Cutting a 14-site piece of the square lattice into fragments: lower bounds in the attractive Hubbard model

The sites, with one orbital each, lie on a square grid:

             1   2
 3   4   5   6   7
 8   9      10  11  12
                13  14

The 17 nearest-neighbour bonds are 1–2, 3–4–5–6–7, 8–9, 10–11–12, 13–14, 1–6, 2–7, 3–8, 4–9, 6–10, 7–11, 11–13 and 12–14. The Hamiltonian is H = −t Σ hᵢⱼ + U Σ nᵢ↑nᵢ↓, where hᵢⱼ = Σσ (c†ᵢσ cⱼσ + h.c.) hops along a bond. Here t = 1 and U = −4, so energies are in units of t.

We bound E₀, the lowest energy of this finite lattice model with 13 electrons, using interacting pieces of at most six sites.

Bounds are rounded outwards (lower ones down, upper ones up). Gaps and percentages come from the printed numbers.

From above, the best determinant found gives −32.208 and a matrix-product state of bond dimension 200 gives E₀ ≤ −33.574, with a hopping energy of −14.1. For a lower bound, put xᵢ = nᵢ − 1 and qᵢ = xᵢ²/2. Since Σxᵢ = −1, the on-site terms equal −4Σqᵢ + 2, and any multiple μ(Σxᵢ + 1) can be subtracted. If H is cut into pieces, E₀ is at least the sum of their lowest eigenvalues, each taken over all electron numbers N and spins S (Anderson's bound).

Start with the bonds. Each term is shared equally among those of the 17 pieces that contain it. Here μ = −1.2, which leaves a constant of 3.2. Like pieces share a row.

piece | how many | N, S | energy ≥
−h₁₂ − 2(q₁ + q₂) + 0.6(x₁ + x₂) | 5 | 2, 0 | −3.237
−h₁₆ − 2q₁ − q₆ + 0.6x₁ + 0.3x₆ | 6 | 2, 0 | −2.929
−h₂₇ − 2q₂ − (4/3)q₇ + 0.6x₂ + 0.4x₇ | 4 | 2, 0 | −3.021
−h₆₇ − q₆ − (4/3)q₇ + 0.3x₆ + 0.4x₇ | 2 | 2, 0 | −2.671

So E₀ ≥ 3.2 − 5×3.237 − 6×2.929 − 4×3.021 − 2×2.671 = −47.985. The pieces' ground states disagree: ⟨q₇⟩ is 0.321 in {6, 7} but 0.350 in {2, 7} (the symmetry-averaged trial state has 0.377). Moving a little of a term to the piece where it contributes the higher energy raises the sum.

The next table tunes the shares, then adds a free-electron piece that spans the whole graph (its minimum is −Σ|one-electron levels|), and then lets overlapping pieces trade terms Sᵢ·Sⱼ, xᵢxⱼ and longer hops that cancel in the sum. Each entry has its own tuned μ. A linking piece is a bond that those rings miss, with its neighbours if that makes at most six.

pieces | how many | sites in each | equal | tuned | free piece | trades | gap/hopping energy | seconds
bonds | 17 | 2 | −47.97 | −47.71 | −40.71 | −40.71 | 51% | 1.8
stars (a site and its neighbours) | 14 | 3–5 | −39.39 | −37.28 | −37.20 | −37.03 | 25% | 2.1
connected triples | 28 | 3 | −41.20 | −39.72 | −38.36 | −38.28 | 33% | 5.1
squares with linking pieces | 6 | 4–6 | −36.97 | −35.92 | −35.91 | −35.77 | 16% | 6.4
connected sets of four | 41 | 4 | −40.41 | −36.08 | −36.08 | −35.78 | 16% | 22
fused squares (joined in pairs where they share a bond) with linking pieces | 5 | 4–6 | −36.72 | −35.57 | −35.57 | −35.46 | 13% | 9.4

For the fused squares with linking pieces, the three steps remove 37%, 0% and 3% of the equal shares' gap.

Here is a whole certificate on the fused squares with linking pieces, with the shares from the column “tuned” rounded. Here μ = −0.1, which leaves a constant of 2.1. A piece's slack is its mean in the trial state less its bound.

piece | copies | N, S | energy ≥ | slack
−(h₁₂ + h₂₇ + h₇,₁₁ + h₁₀,₁₁) − 0.5h₁₆ − 0.7h₆₇ − 0.6h₆,₁₀ − 3.7q₁ − 4(q₂ + q₇) + 0.4q₆ − 3.8q₁₀ − 3q₁₁ + 0.1(x₁ + x₂ + x₆ + x₇ + x₁₀) | 1 | 5, 1/2 | −12.353 | 0.653
−0.5h₁₆ − 0.3(h₄₅ + h₆₇) − 0.8h₅₆ − 0.4h₆,₁₀ − 0.3q₁ − 0.2(q₄ + q₁₀) − 2.1q₅ − 4.5q₆ + 0.1x₅ | 1 | 4, 0 | −4.928 | 0.495
−0.4(h₃₄ + h₄₉) − 0.7h₄₅ − 0.2h₅₆ − 0.4(q₃ + q₉) − 4.1q₄ − 1.9q₅ + 0.1q₆ | 1 | 4, 0 or 6, 0 | −4.273 | 0.331
−0.6(h₃₄ + h₄₉) − (h₃₈ + h₈₉) − 3.6(q₃ + q₉) + 0.3q₄ − 4q₈ + 0.1(x₃ + x₄ + x₈ + x₉) | 1 | 2, 0 | −7.314 | 0.184
−(h₁₁,₁₂ + h₁₁,₁₃ + h₁₂,₁₄ + h₁₃,₁₄) − q₁₁ − 4(q₁₂ + q₁₃ + q₁₄) + 0.1(x₁₁ + x₁₂ + x₁₃ + x₁₄) | 1 | 4, 0 | −8.873 | 0.403

So E₀ ≥ 2.1 − 12.353 − 4.928 − 4.273 − 7.314 − 8.873 = −35.641. The slacks add up to 2.066, which is this certificate's gap up to rounding, and 32% of that lies in the piece on {1, 2, 6, 7, 10, 11}. The best entry in the table of all the cuts gives −35.46 ≤ E₀ ≤ −33.574.